Five neutrons in the 0i13/2 shell with a schematic force: bounds on the ground state

Five neutrons occupy one j = 13/2 orbit, a finite basis of 14 states. In MeV,
H = 3 n₀ − n₂ + 2 n₄ − n₆ + 3 n₈ + 3 n₁₀ + n₁₂,
where n_J counts the pairs of angular momentum J = 0, 2, …, 12. Bound E, the lowest of the 102 levels with any total spin I.

Bounds are rounded outwards (lower ones down, upper ones up), and the certificate's collected terms down. Gaps and percentages come from the printed numbers.

⟨H⟩ depends only on the mean n_J ≥ 0, so minimizing it under any conditions that every state obeys bounds E from below. There are 5·4/2 = 10 pairs, so E ≥ 10·(−1) = −10. That minimum has n₂ = 10.

The square of the rank-k multipole operator (k = 1, …, 13) can't be negative. Recoupled into pairs, it is G_k = 5 + 2 Σ R_k(J) n_J ≥ 0, with R_k(J) = −14{13/2 13/2 J; 13/2 13/2 k} (a 6j symbol). With v particles unpaired (the seniority), the quasi-spin Casimir gives n₀ = (5 − v)(11 − v)/28. The levels divide into 1 with v = 1, 20 with v = 3 and 81 with v = 5, so n₀ ≤ 10/7.

Of these 14 inequalities the minimum violates five. Each step imposes the violated one that raises the bound most. Only the closest runners-up are named, and bounds come from the unrounded minima.
1. G₁ = 5 − (390 n₀ + 366 n₂ + 310 n₄ + 222 n₆ + 102 n₈ − 50 n₁₀ − 234 n₁₂)/195 is −13.8 there. Imposing G₁ ≥ 0 gives E ≥ −4.54, at n₆ ≈ 7.27 and n₁₂ ≈ 2.73. In its place, G₃ (which was −8.0) would give no gain, G₈ (which was −3.2) would give no gain and G₁₀ (which was −4.6) would give no gain.
2. G₄ = 5 + (7956 n₀ + 3519 n₂ − 2263 n₄ − 3006 n₆ + 1494 n₈ + 2349 n₁₀ − 3861 n₁₂)/3978 is −3.14 there. Imposing G₄ ≥ 0 gives E ≥ −3.28, at n₂ ≈ 2.00, n₆ ≈ 4.64 and n₁₂ ≈ 3.36. In its place, G₁₁ (which was −0.98) would give −4.18.
Now all 14 hold. For a certificate, subtract the conditions with rounded multipliers, collect terms, and give all 10 pairs the lowest coefficient:
H ≥ H − 0.89 G₁ − 0.4 G₄
≥ −6.4500 + 3.9800 n₀ + 0.3166 n₂ + 3.6424 n₄ + 0.3154 n₆ + 3.3153 n₈ + 2.5355 n₁₀ + 0.3202 n₁₂
≥ −6.4500 + 10·0.3154 ≥ −3.30. The unrounded certificate, which isn't printed, proves the stronger −3.28.
Leaving out one group at a time, the linear program falls to −10.00 without the odd-rank G_k and to −4.18 without the even-rank G_k, and can spare seniority.

Trial states in this sector bound E from above. The one of seniority 1, with n_J ≈ 1.43, 0.48, 0.86, 1.24, 1.62, 2.00, 2.38, gives E ≤ 17.53. The best vector in 102 determinants (9 ms), with n_J ≈ 0.01, 1.90, 0.73, 2.95, 0.51, 0.86, 3.05, gives E ≤ 3.79. The best vector's excess of 7.09 MeV over −3.30 comes from the certificate's terms (multiplier times value in the unrounded state), led by 3.327·0.731 for n₄ (34%), 2.2201·0.857 for n₁₀ (27%), 2.9999·0.510 for n₈ (22%), 0.4·1.79 for G₄ (10%) and 0.89·0.508 for G₁ (6%).

For O of the form a†a†a† (T1) or a†a†a (T2), the three-body terms of O†O + OO† ≥ 0 cancel, which leaves 34 matrix conditions on the n_J, of size ≤ 7. Step 2 violates twelve, above all T2 at rank 21/2. That one implies 106 n₀ + 76 n₂ − 8 n₄ − 39 n₆ + 57 n₈ + 99 n₁₀ − 27 n₁₂ ≥ 0, where step 2 has −120, and this cut alone gives −2.65. With all 34, a minimum (uncertified) has n_J ≈ 0.00, 2.22, 0.22, 3.73, 0.13, 0.61, 3.07.
conditions | E ≥ | gap | time
sum rules | −10.00 | 117% | <1 ms
linear program | −3.28 | 60% | <1 ms
+ T1 | −3.28 | 60% | 10 ms
+ T2 | −0.19 | 34% | 40 ms
Gaps to the upper bound are shares of the 11.81 MeV of binding below 15.60, the mean energy of all states. So −0.19 ≤ E ≤ 3.79 MeV, with the lower bound from the T2 row, whose own certificate isn't printed.

For neighbouring particle numbers, the two lower bounds and the upper one are:
neutrons | levels | linear program | + T1, T2 | E ≤
3 | 21 | −2.65 | −2.50 | −0.32
4 | 55 | −3.26 | −2.79 | 0.61
5 | 102 | −3.28 | −0.19 | 3.79
6 | 151 | −2.53 | 6.23 | 10.39
7 | 169 | 1.98 | 15.69 | 20.26
The second difference E(4) + E(6) − 2E(5) is therefore between −4.14 and 11.38 MeV. Its sign is left open.